Critical couplings of two, three and many bosons with the attraction (1/r + r²)e^(−r)

In the 3D continuum (ħ = 1), N bosons have H = Σ pᵢ²/2 − gΣ v(rᵢⱼ), with v = (1/r + r²)e^(−r). Let g(N) be the infimum of the g at which H takes negative values. Bound g(3), and compare with g(2).

Final and intermediate bounds are rounded outwards (lower ones down, upper ones up), with the terms of ⟨v⟩ rounded down and the closing ranges of g inwards. Gaps come from the printed bounds.

1. Reduction to a pair. Since Σ pᵢ² ≥ Σ (pᵢ − pⱼ)²/N, H is at least 2/N of a sum of two-body Hamiltonians with coupling Ng/2. So g(N) ≥ 2g(2)/N. As v ≥ 0, by Birman and Schwinger 1/g(2) is the largest eigenvalue of the s-wave kernel K = √v(r)·min(r, r′)·√v(r′) on r > 0. No eigenvalue is negative, so the largest lies between tr K²/tr K and √(tr K²) ≤ tr K.

2. The trace. tr K = ∫rv dr = 1 + 6 = 7, so g(2) ≥ 0.1428 and g(3) ≥ 2·0.1428/3 = 0.0952.

3. The trace of the square. tr K² = 2∫vI dr, where I = ∫₀ʳ s²v ds = 25 − (25 + 25r + 12r² + 4r³ + r⁴)e^(−r). The 1/r terms give ∫Σ c·e^(−ar)dr/r = −Σ c ln a, as Σc = 0. Collecting equal exponents, tr K² = 2(50 − 437/8 + 25·ln(2)) ≈ 25.407. So 0.1983 ≤ 1/√(tr K²) ≤ g(2) ≤ tr K/tr K² ≤ 0.2756, and g(3) ≥ 2·0.1983/3 = 0.1322.

4. Three bosons. In exp(−0.1(r₁₂ + r₁₃ + r₂₃)), integrating out the third particle gives r₁₂ the density (8r²/875 + 8r³/4375 + 8r⁴/65625)e^(−0.4r), so ⟨v⟩ ≥ 0.004664 + 0.001332 + 0.000190 + 0.040799 + 0.029142 + 0.008326 = 0.084453. By parts, the kinetic energy for each pair is 0.1⟨1/r⟩ = 1/70, and ⟨H⟩ < 0 once g⟨v⟩ exceeds it. So g(3) ≤ (1/70)/0.084453 ≤ 0.1692.

5. Many bosons. With all in e^(−r/4), r₁₂ has the density (r²/128 + r³/256 + r⁴/1536)e^(−r/2), so ⟨v⟩ ≥ 0.003472 + 0.002314 + 0.000771 + 0.024691 + 0.041152 + 0.027434 = 0.099834. The relative kinetic energy is (1/32)(N − 1), against gN(N − 1)⟨v⟩/2. So N·g(N) ≤ (1/16)/0.099834 ≤ 0.6261, while step 1 gives N·g(N) ≥ 0.3966.

Result: 0.1322 ≤ g(3) ≤ 0.1692. Relative to the lower bound on g(2), 0.1983, the gaps are 37.3% (trace) and 18.7% (trace of the square). For 0.1692 < g < 0.1983, three bind and two don't. For 0.1253 < g < 0.1322, five have negative energy and three don't. Numerically g(2) ≈ 0.2017 (uncertified).

Second case. N bosons have H = Σ pᵢ²/2 − gΣ v(rᵢⱼ), with v = (1/r + 2r²)e^(−r).

1. Reduction to a pair. As in the last case.

2. The trace. tr K = ∫rv dr = 1 + 12 = 13, so g(2) ≥ 0.07692 and g(3) ≥ 2·0.07692/3 ≥ 0.0512.

3. The trace of the square. tr K² = 2∫vI dr, where I = ∫₀ʳ s²v ds = 49 − (49 + 49r + 24r² + 8r³ + 2r⁴)e^(−r). Collecting equal exponents, tr K² = 2(196 − 183 + 49·ln(2)) ≈ 93.928. So 0.1031 ≤ 1/√(tr K²) ≤ g(2) ≤ tr K/tr K² ≤ 0.1385, and g(3) ≥ 2·0.1031/3 ≥ 0.0687.

4. Three bosons. In exp(−0.1(r₁₂ + r₁₃ + r₂₃)), integrating out the third particle gives r₁₂ the density (8r²/875 + 8r³/4375 + 8r⁴/65625)e^(−0.4r), so ⟨v⟩ ≥ 0.00466 + 0.00133 + 0.00019 + 0.08159 + 0.05828 + 0.01665 = 0.1627. By parts, the kinetic energy for each pair is 0.1⟨1/r⟩ = 1/70, and ⟨H⟩ < 0 once g⟨v⟩ exceeds it. So g(3) ≤ (1/70)/0.1627 ≤ 0.0879.

5. Many bosons. With all in e^(−r/4), r₁₂ has the density (r²/128 + r³/256 + r⁴/1536)e^(−r/2), so ⟨v⟩ ≥ 0.00347 + 0.00231 + 0.00077 + 0.04938 + 0.08230 + 0.05486 = 0.19309. The relative kinetic energy is (1/32)(N − 1), against gN(N − 1)⟨v⟩/2. So N·g(N) ≤ (1/16)/0.19309 ≤ 0.3237, while step 1 gives N·g(N) ≥ 0.2062.

Result: 0.0687 ≤ g(3) ≤ 0.0879. Relative to the lower bound on g(2), 0.1031, the gaps are 35.6% (trace) and 18.6% (trace of the square). For 0.0879 < g < 0.1031, three bind and two don't. For 0.0648 < g < 0.0687, five have negative energy and three don't. Numerically g(2) ≈ 0.1046 (uncertified).

Third case. N bosons have H = Σ pᵢ²/2 − gΣ v(rᵢⱼ), with v = (1/r + 3r²)e^(−r).

1. Reduction to a pair. As in the last case.

2. The trace. tr K = ∫rv dr = 1 + 18 = 19, so g(2) ≥ 0.05263 and g(3) ≥ 2·0.05263/3 ≥ 0.0350.

3. The trace of the square. tr K² = 2∫vI dr, where I = ∫₀ʳ s²v ds = 73 − (73 + 73r + 36r² + 12r³ + 3r⁴)e^(−r). Collecting equal exponents, tr K² = 2(438 − 3085/8 + 73·ln(2)) ≈ 205.95. So 0.06968 ≤ 1/√(tr K²) ≤ g(2) ≤ tr K/tr K² ≤ 0.09226, and g(3) ≥ 2·0.06968/3 = 871/18750 ≥ 0.0464.

4. Three bosons. In exp(−0.1(r₁₂ + r₁₃ + r₂₃)), integrating out the third particle gives r₁₂ the density (8r²/875 + 8r³/4375 + 8r⁴/65625)e^(−0.4r), so ⟨v⟩ ≥ 0.00466 + 0.00133 + 0.00019 + 0.12239 + 0.08742 + 0.02497 = 0.24096. By parts, the kinetic energy for each pair is 0.1⟨1/r⟩ = 1/70, and ⟨H⟩ < 0 once g⟨v⟩ exceeds it. So g(3) ≤ (1/70)/0.24096 = 625/10542 ≤ 0.0593.

5. Many bosons. With all in e^(−r/4), r₁₂ has the density (r²/128 + r³/256 + r⁴/1536)e^(−r/2), so ⟨v⟩ ≥ 0.00347 + 0.00231 + 0.00077 + 0.07407 + 0.12345 + 0.08230 = 0.28637. The relative kinetic energy is (1/32)(N − 1), against gN(N − 1)⟨v⟩/2. So N·g(N) ≤ (1/16)/0.28637 ≤ 0.2183, while step 1 gives N·g(N) ≥ 0.13936.

Result: 0.0464 ≤ g(3) ≤ 0.0593. Relative to the lower bound on g(2), 0.06968, the gaps are 34.9% (trace) and 18.5% (trace of the square). For 0.0593 < g < 0.06968, three bind and two don't. For 0.0437 < g < 0.0464, five have negative energy and three don't. Numerically g(2) ≈ 0.07057 (uncertified).